Bounds on an excitation energy: 8 electrons in 6 orbitals of vinyl acetate with its C2–O3 bond stretched to 2.90 Å

Vinyl acetate (C₄H₆O₂, SMILES C=COC(C)=O, with its heavy atoms numbered from the left), with its C2–O3 bond stretched from 1.38 to 2.90 Å. Bond lengths in Å: C1–C2 1.32. We keep 8 electrons in 6 localized RHF/6-31G orbitals, and freeze the other 38. Filled in the mean field: 1 = sp(O3), 2 = π(C1–C2), 3 = p(O3), 4 = σ(C2–O3). Empty: 5 = σ*(C2–O3), 6 = π*(C1–C2).
H = Σ h_pq E_pq + ½ Σ (pq|rs) (E_pq E_rs − δ_qr E_ps), where E_pq = a†_p↑ a_q↑ + a†_p↓ a_q↓. It is defined by these rounded integrals, in millihartree, with h_pq = h_qp and (pq|rs) = (qp|rs) = (rs|pq). Any others are small, and are set to zero.
h11 = −4405, h22 = −1998, h33 = −3797, h44 = −3655, h55 = −2412, h66 = −1688, h14 = −161, h15 = 62, h23 = −1, h26 = 162, h36 = −31, h45 = 598
(11|11) = 870, (11|22) = 161, (11|33) = 682, (11|44) = 604, (11|55) = 291, (11|66) = 159, (22|22) = 463, (22|33) = 156, (22|44) = 204, (22|55) = 400, (22|66) = 470, (33|33) = 690, (33|44) = 567, (33|55) = 273, (33|66) = 153, (44|44) = 601, (44|55) = 339, (44|66) = 202, (55|55) = 532, (55|66) = 401, (66|66) = 503
(13|13) = 104, (14|14) = 80, (15|15) = 20, (25|25) = 15, (26|26) = 145, (34|34) = 33, (35|35) = 6, (45|45) = 110, (56|56) = 17
(11|14) = −22, (11|26) = −19, (11|36) = 9, (11|45) = −177, (22|14) = 12, (22|15) = −6, (22|26) = −16, (22|45) = 84, (33|14) = 6, (33|15) = −7, (33|26) = −20, (33|36) = 9, (33|45) = −159, (44|14) = 39, (44|15) = −21, (44|26) = −36, (44|36) = 6, (44|45) = −139, (55|14) = 20, (55|15) = −11, (55|26) = −102, (55|45) = 77, (66|14) = 12, (66|15) = −6, (66|26) = 12, (66|36) = −4, (66|45) = 84
(13|34) = 18, (13|35) = −5, (14|15) = −38, (14|45) = −5, (15|45) = 4, (24|25) = 6, (24|56) = −6, (25|46) = −6, (25|56) = −14, (26|45) = −29, (34|35) = −13, (36|45) = −4, (46|56) = 6

How far is the second singlet level of one symmetry above the first, and what is that state made of? Answer with proved bounds. The answer is for this Hamiltonian, not the real molecule. The exact low levels and their states were computed first, by diagonalization. No proof relies on them, but they were used to pose the problem, and help to choose the symmetry, where to start, which bounds to try or keep and when to stop. A ket such as |222ud0⟩ is the normalized, spin-adapted configuration with those occupations n1, n2, …, where u and d are single electrons that raise and lower the running spin by ½ (Condon–Shortley phases, creators in orbital order). Numbers are shown rounded, so 0.00 need not be exactly zero, and bounds are rounded outwards. Any number whose inputs aren't all shown comes from unrounded values, and a list of the lowest or largest may stop within a tie.

Setting up
Every term of H conserves the parity of n2 + n3 + n6. E₁ ≤ E₂ ≤ … are the levels of H on the 57 singlet configurations of 8 electrons with n2 + n3 + n6 even.
Measure energies from ⟨222200|H|222200⟩ = −16024. The mean field of |222200⟩, F_pq = h_pq + Σ_r n_r [(pq|rr) − ½(pr|rq)], has F11 = −825, F22 = −493, F33 = −434, F44 = −417, F55 = 43, F66 = 135, F14 = −126 and F36 = 8, with the rest at most 4 in size.
The lowest diagonal energies:
  |222200⟩ at 0
  ⟨222ud0|H|222ud0⟩ = F55 − F44 − (44|55) + 2(45|45) = 43 + 417 − 339 + 2·110 = 341 (σ → σ*)
  ⟨2ud220|H|2ud220⟩ = 2F55 − F22 − F33 + (55|55) + (22|33) − 2(22|55) − 2(33|55) + (25|25) + (35|35) = 2·43 + 493 + 434 + 532 + 156 − 2·400 − 2·273 + 15 + 6 = 376 (π p(O3) → σ*²)
  |22u20d⟩ at 416, |2u2dud⟩ at 434

A lower bound on E₃
Onsager's argument, a short sum of squares and the bootstrap with a penalty were tried first, without success. Bounds on E₃, E₄, E₅ and E₆ were sought with six model spaces from a greedy search, and the one below was picked for a wide gap, favouring fewer states to follow. Gershgorin's theorem, with positive weights w, comes from a square (w_g c_f ± w_f c_g)² in the amplitudes of each two coupled configurations. Outside a chosen model space, it puts H above the diagonal matrix G_f = H_ff − R_f/w_f, with R_f = Σ |H_fg| w_g over the others outside. If the model space has m configurations, then by min-max level m + 1 is at least the lowest row G_f.
Take |222200⟩ and |222ud0⟩ as the model space. Equal weights give:
  |2ud220⟩: 376 − (158 to |20u22d⟩ + 17 to |2ud202⟩ + 14 to |22u20d⟩ + 24 to 6 others) = 163
  |22u20d⟩: 416 − (274.3 to |22uudd⟩ + 185.3 to |22udud⟩ + 110 to |22u02d⟩ + 152 to 12 others) = −306
  |2u2udd⟩: 670 − (264.5 to |2u202d⟩ + 208 to |2u2dud⟩ + 112 to |uu22dd⟩ + 316 to 16 others) = −230.5
The other 52 rows are at least −189. So E₃ ≥ −306. No weights can lift every row above a configuration's second-order energy, the lowest root of t = H_ff − Σ H_fg²/(H_gg − t), since each neighbour g needs w_g ≥ |H_fg| w_f/(H_gg − t). The lowest root, for |22u20d⟩, is t = 416 − 274²/(1154 − t) − 185²/(1138 − t) − 110²/(2275 − t) − … = 278. The true limit for weights is 157 (computed), the lowest level outside the model space if every coupling is made negative. To reach a target t, start at w = 1 and keep raising each weight to the first whole number above R_f/(H_ff − t).
Take the target t = 150, which bisection finds to be the highest multiple of 5 that weights of up to 200 reach. Seven rows fall short, the worst needing 722/266 = 2.7 for |22u20d⟩, 623/284 = 2.2 for |2u2dud⟩ and 900/520 = 1.7 for |2u2udd⟩. The weights settle at 89 for |2u2dud⟩; 69 for |2u2udd⟩; 38 for |2u202d⟩; 28 for |ud22ud⟩; 25 for |22u20d⟩; 24 for |uu22dd⟩; 2 to 23 for 32 more; 1 elsewhere. For example:
  |2u2dud⟩: 434 − (207.8·69 to |2u2udd⟩ + 152.7·38 to |2u202d⟩ + 5081 to 17 others)/89 = 151
  |2u2udd⟩: 670 − (208·89 to |2u2dud⟩ + 264.5·38 to |2u202d⟩ + 7270 to 17 others)/69 = 151
So E₃ ≥ 150.

Trial states for E₁ and E₂
The eigenvalues θ₁ ≤ θ₂ ≤ … of H in a trial space of selected configurations (Ritz values) bound the levels from above. Their unit vectors φ_k, with the largest coefficient positive, have residuals r_k = (H − θ_k)φ_k outside that space. Select |222200⟩ and |222ud0⟩, and follow two states. Their matrix's lower triangle:
  |222200⟩: 0
  |222ud0⟩: 0, 341
Then θ = (0.0, 341.0) and |r|² = (36900, 145000). Here φ₁ = 1.00|222200⟩; φ₂ = 1.00|222ud0⟩. Lehmann's bound is Temple's for m states at once. If level m + 1 is at least β > θ_m, then levels 1 to m are at least the eigenvalues, in order, of the matrix L_kl = θ_k δ_kl − r_k·r_l/√((β − θ_k)(β − θ_l)). With β = 150, which isn't above θ₂, there's no bound yet.
Large residuals:
  |222020⟩: H_ff = 917, r₁ = 110, r₂ = 305
  |202202⟩: H_ff = 632, r₁ = 145, r₂ = 0
  |202ud2⟩: H_ff = 977, r₁ = 0, r₂ = 145
  |u222d0⟩: H_ff = 617, r₁ = 5.7, r₂ = 114
Add |222020⟩, |202ud2⟩ and |u222d0⟩, the best three of these for θ₂. Then θ = (−19.1, 173.0) and |r|² = (26400, 29500).
Large residuals:
  |2u220d⟩: H_ff = 448, r₁ = −13, r₂ = −36
  |2u2dud⟩: H_ff = 434, r₁ = 41, r₂ = 38
  |202202⟩: H_ff = 632, r₁ = 141, r₂ = −31
  |202022⟩: H_ff = 1557, r₁ = −31, r₂ = −96
  |u22d20⟩: H_ff = 1414, r₁ = 32, r₂ = 108
  |u022d2⟩: H_ff = 1253, r₁ = −7.9, r₂ = −50
Add all but |202202⟩ and |u022d2⟩, the best four of these for the windows on E₁ and E₂. Then θ = (−25.0, 146.9) and |r|² = (22700, 8570). With β = 150, L11 = −25.0 − 22700/175 = −155, L22 = 146.93976 − 8567/3.06024 = −2652.5 and L12 = 1250/√(175·3.06024) = 54. Its eigenvalues give E₁ ≥ −2660 and E₂ ≥ −154. Choosing by |r₂| gives θ = (−24.7, 147.6), |r|² = (22400, 6920), E₁ ≥ −2730, E₂ ≥ −149. From here, aim for a window of at most 5 on E₂ − E₁.
The largest |r| are 141 on |202202⟩, 54 on |u022d2⟩ and 42 on |2u202d⟩. Totals above each cut:
  above 50: two configurations, gain 29, 4.6, share 88%, 46%
  above 30: four configurations, gain 30, 7.4, share 95%, 77%
  above 20: eight configurations, gain 31, 8.5, share 99%, 95%
  above 5: 13 configurations, gain 32, 9.3, share 99.9%, 99%
Here the gains are second-order estimates, and the shares are parts of |r|², for each state in turn. This step's goal is to bring the window on E₁ below 2.3. Of the cuts on |r| that were tried (100, 50, 30 and 20), take the highest that meets the goal. Add all above 20, and then any whose new residuals are above it, which takes the trial space from nine to 18 configurations. Then θ = (−56.44, 137.42) and |r|² = (296, 559). With β = 150, L11 = −56.437 − 296/206.4 = −57.87, L22 = 137.425 − 559.5/12.575 = 92.9 and L12 = 46.7/√(206.4·12.575) = 0.92. Its eigenvalues give E₁ ≥ −57.88 and E₂ ≥ 92.
The largest |r| are 14 on |uu2d2d⟩, 9.5 on |202220⟩ and 9.3 on |22u20d⟩. This step's goal is to bring the window on E₂ below 3.3. Of the cuts on |r| that were tried (10, 5 and 3), take the highest that meets the goal. Add all above 5, and then any whose new residuals are above it, which takes the trial space from 18 to 26 configurations. Then θ = (−56.958, 136.116) and |r|² = (13.3, 39.1). With β = 150, L11 = −56.958 − 13.3/207 = −57.022, L22 = 136.116 − 39.15/13.884 = 133.296 and L12 = 6.83/√(207·13.884) = 0.13. Its eigenvalues give E₁ ≥ −57.023 and E₂ ≥ 133.29.

Result
E₂ lies in [133.29, 136.116] and E₁ lies in [−57.023, −56.958]. So the excitation energy, E₂ − E₁, is between 133.29 + 56.958 = 190.248 and 136.116 + 57.023 = 193.139, or in [5.176, 5.256] eV. Diagonalization gives E₂ − E₁ = 193.02 (computed).

The state of E₂
Here φ₁ = 0.94|222200⟩ − 0.20|202202⟩ + 0.18|222ud0⟩ − 0.17|222020⟩ + …; φ₂ = 0.81|222ud0⟩ − 0.32|222020⟩ − 0.27|u222d0⟩ − 0.25|222200⟩ + …. As E₁ ≤ −56.958 and E₃ ≥ 150, every other level is at least 13.8 from θ₂. The part of φ₂ on those levels is then at most |r| over that distance, so φ₂ is within arcsin(6.26/13.88) = 0.47 radians of the true state. Angles obey the triangle inequality, so in the true state these configurations have the weights:
  |222ud0⟩: cos²(arccos 0.815 ± 0.47), in [0.21, 0.98]
  |222020⟩: cos²(arccos 0.322 ± 0.47), in [0.00, 0.52]
  |u222d0⟩: cos²(arccos 0.275 ± 0.47), in [0.00, 0.47]

A second case: the π electrons of vinyl acetate with its C2–O3 bond stretched to 3.55 Å

Vinyl acetate (C₄H₆O₂, SMILES C=COC(C)=O, with its heavy atoms numbered from the left), with its C2–O3 bond stretched from 1.38 to 3.55 Å. Bond lengths in Å: C1–C2 1.32; C4–O6 1.20. We keep 6 electrons in 5 localized RHF/6-31G orbitals, and freeze the other 40. Filled in the mean field: 1 = p(O3), 2 = π(C4–O6), 3 = π(C1–C2). Empty: 4 = π*(C1–C2), 5 = π*(C4–O6).
Now H has these integrals:
h11 = −1866, h22 = −1798, h33 = −1471, h44 = −1165, h55 = −1418, h12 = −52, h13 = −1, h14 = −3, h15 = 40, h25 = 9, h34 = 74
(11|11) = 680, (11|22) = 268, (11|33) = 131, (11|44) = 129, (11|55) = 384, (22|22) = 610, (22|33) = 110, (22|44) = 107, (22|55) = 488, (33|33) = 465, (33|44) = 470, (33|55) = 111, (44|44) = 503, (44|55) = 109, (55|55) = 540
(12|12) = 10, (15|15) = 71, (25|25) = 132, (34|34) = 145
(11|12) = −5, (11|14) = 3, (11|15) = −123, (11|25) = 57, (11|34) = −14, (22|12) = −15, (22|15) = 65, (22|25) = −110, (22|34) = −13, (33|15) = −8, (33|34) = −20, (44|15) = −7, (44|34) = 15, (55|12) = 15, (55|15) = 47, (55|25) = 28, (55|34) = −12
(12|15) = 12, (12|25) = 31

How far is the second singlet level above the first, and what is that state made of? Answer with proved bounds. Again the exact levels and states were used to pose the problem, and help to choose where to start, which bounds to try or keep and when to stop.

Setting up
E₁ ≤ E₂ ≤ … are the levels of H on the 50 singlet configurations of 6 electrons.
Measure energies from ⟨22200|H|22200⟩ = 2h11 + 2h22 + 2h33 + (11|11) + (22|22) + (33|33) + 4(11|22) + 4(11|33) + 4(22|33) − 2(12|12) = −2·1866 − 2·1798 − 2·1471 + 680 + 610 + 465 + 4·268 + 4·131 + 4·110 − 2·10 = −6499. The mean field of |22200⟩ has F11 = −398, F22 = −442, F33 = −524, F44 = 102, F55 = 345 and F12 = −72, with the rest at most 1 in size.
The lowest diagonal energies:
  |22200⟩ at 0
  ⟨u22d0|H|u22d0⟩ = F44 − F11 − (11|44) = 102 + 398 − 129 = 371 (p(O3) → π*(C1–C2))
  ⟨2u2d0|H|2u2d0⟩ = F44 − F22 − (22|44) = 102 + 442 − 107 = 437 (π(C4–O6) → π*(C1–C2))

A lower bound on E₃
The bootstrap with a penalty was tried first, without success. Bounds on E₃, E₄, E₅ and E₆ were sought with four model spaces from a greedy search, and the one below was picked for a wide gap, favouring fewer states to follow.
Take |22200⟩ and |u22d0⟩ as the model space. Equal weights give:
  |2u2d0⟩: 437 − (111 to |202ud⟩ + 73 to |ud2ud⟩ + 71 to |0u2d2⟩ + 90 to 3 others) = 92
  |22ud0⟩: 446 − (132 to |20ud2⟩ + 71 to |02ud2⟩ + 49 to |22020⟩ + 3.9 to 4 others) = 190
  |u220d⟩: 501 − (240.4 to |02202⟩ + 145 to |u202d⟩ + 57 to |2u20d⟩ + 91.7 to 6 others) = −33.1
The other 45 rows are at least 96. So E₃ ≥ −34. The lowest root, for |2u2d0⟩, is t = 437 − 111²/(992 − t) − 73²/(667.5 − t) − 50²/(850.5 − t) − … = 385. The true limit for weights is 336 (computed).
Take the target t = 320, which bisection finds to be the highest multiple of 10 that weights of up to 20 reach. 10 rows fall short, the worst needing 345/117 = 2.9 for |2u2d0⟩, 256/126 = 2.0 for |22ud0⟩ and 534/181 = 3.0 for |u220d⟩. The weights settle at 20 for |u220d⟩; 14 for |2u20d⟩; 9 for |2udud⟩; 8 for |2u2d0⟩; 7 for |u2dud⟩; 2 to 6 for 22 more; 1 elsewhere. For example:
  |u220d⟩: 501 − (240·6 to |02202⟩ + 145·6 to |u202d⟩ + 1287 to 7 others)/20 = 321
  |2u20d⟩: 563 − (197·6 to |20202⟩ + 57·20 to |u220d⟩ + 941 to 5 others)/14 = 330
So E₃ ≥ 320.

Trial states for E₁ and E₂
Select |22200⟩ and |u22d0⟩, and follow two states. Their matrix's lower triangle:
  |22200⟩: 0
  |u22d0⟩: 0, 371
Then θ = (0.0, 371.0) and |r|² = (43500, 43100). Here φ₁ = 1.00|22200⟩; φ₂ = 1.00|u22d0⟩. With β = 320, which isn't above θ₂, there's no bound yet.
Large residuals:
  |22020⟩: H_ff = 630, r₁ = 145, r₂ = 0
  |2u2d0⟩: H_ff = 437, r₁ = 0, r₂ = 72
  |202ud⟩: H_ff = 992, r₁ = 0, r₂ = −31
  |20202⟩: H_ff = 1036, r₁ = 132, r₂ = 0
  |uu2dd⟩: H_ff = 850.5, r₁ = 0, r₂ = 54
  |ud2ud⟩: H_ff = 667.5, r₁ = 0, r₂ = 48
  |u02d2⟩: H_ff = 1240, r₁ = 0, r₂ = 132
  |022ud⟩: H_ff = 1077, r₁ = 0, r₂ = 116
Add all but |20202⟩ and |ud2ud⟩, the best six of these for the windows on E₁ and E₂. Then θ = (−31.8, 272.2) and |r|² = (22600, 4620). With β = 320, L11 = −31.77 − 22580/351.77 = −95.96, L22 = 272.24 − 4618/47.76 = 175.55 and L12 = 16.0/√(351.77·47.76) = 0.12. Its eigenvalues give E₁ ≥ −96 and E₂ ≥ 175. Choosing by |r₂| gives θ = (0.0, 272.0), |r|² = (43500, 4070), E₁ ≥ −136, E₂ ≥ 187. From here, aim for a window of at most 5 on E₂ − E₁.
Large residuals:
  |20202⟩: H_ff = 1036, r₁ = 129, r₂ = 0
  |u2d20⟩: H_ff = 707, r₁ = 0.30, r₂ = −24
  |02202⟩: H_ff = 1312, r₁ = 69, r₂ = 0
  |0u2d2⟩: H_ff = 1391, r₁ = 0, r₂ = −61
This step's goal is to bring the window on E₂ below 2.3. Steps of up to five configurations, from a longer list, were tried, but the best of each size falls short of that, so settle for a smaller one. Add |20202⟩, |02202⟩ and |0u2d2⟩, the best three of these for the windows on E₁ and E₂. Then θ = (−50.5, 268.8) and |r|² = (3080, 846). With β = 320, L11 = −50.5 − 3080/370.5 = −58.8, L22 = 268.803 − 846/51.2 = 252.28 and L12 = 19.1/√(370.5·51.2) = 0.14. Its eigenvalues give E₁ ≥ −58.9 and E₂ ≥ 252.2.
The largest |r| are 44 on |20022⟩, 24 on |u2d20⟩ and 22 on |02022⟩. Totals above each cut:
  above 20: four configurations, gain 2.1, 1.3, share 93%, 65%
  above 10: six configurations, gain 2.3, 1.7, share 97%, 90%
  above 5: eight configurations, gain 2.4, 1.7, share 99.98%, 90%
  above 3: 13 configurations, gain 2.4, 1.7, share 99.98%, 99.5%
This step's goal is to bring the window on E₂ below 2.3. Of the cuts on |r| that were tried (30, 20, 10 and 5), take the highest that meets the goal. Add all above 10, and then any whose new residuals are above it, which takes the trial space from 11 to 22 configurations. Then θ = (−53.020, 266.376) and |r|² = (129, 63.4). With β = 320, L11 = −53.0197 − 128.9/373 = −53.365, L22 = 266.3765 − 63.4/53.6 = 265.19 and L12 = 6.98/√(373·53.6) = 0.049. Its eigenvalues give E₁ ≥ −53.366 and E₂ ≥ 265.19.

Result
E₂ lies in [265.19, 266.377] and E₁ lies in [−53.366, −53.019]. So the excitation energy, E₂ − E₁, is between 265.19 + 53.019 = 318.209 and 266.377 + 53.366 = 319.743, or in [8.658, 8.701] eV. Diagonalization gives E₂ − E₁ = 319.52 (computed).

The state of E₂
Here φ₁ = 0.97|22200⟩ − 0.21|22020⟩ − 0.13|20202⟩ − 0.05|02202⟩ + …; φ₂ = 0.81|u22d0⟩ − 0.51|2u2d0⟩ − 0.15|uu2dd⟩ − 0.14|u02d2⟩ + …. As E₁ ≤ −53.019 and E₃ ≥ 320, every other level is at least 53.6 from θ₂. The part of φ₂ on those levels is then at most |r| over that distance, so φ₂ is within arcsin(7.96/53.6) = 0.15 radians of the true state. Angles obey the triangle inequality, so in the true state these configurations have the weights:
  |u22d0⟩: cos²(arccos 0.809 ± 0.15), in [0.50, 0.79]
  |2u2d0⟩: cos²(arccos 0.509 ± 0.15), in [0.14, 0.40]
  |uu2dd⟩: cos²(arccos 0.154 ± 0.15), in [0.00, 0.09]
The bootstrap bounds an operator from below by writing it, at fixed electron number and spin, as a constant plus spin-summed squares |O|² = O†O of combinations of aa, a†a† or a†a (the P, Q and G conditions). Its certificates are checked exactly but not printed. The bootstrap of H itself was also solved along the way, and gives the unused bound E₁ ≥ −53.3, which is tighter than the −53.366 used above.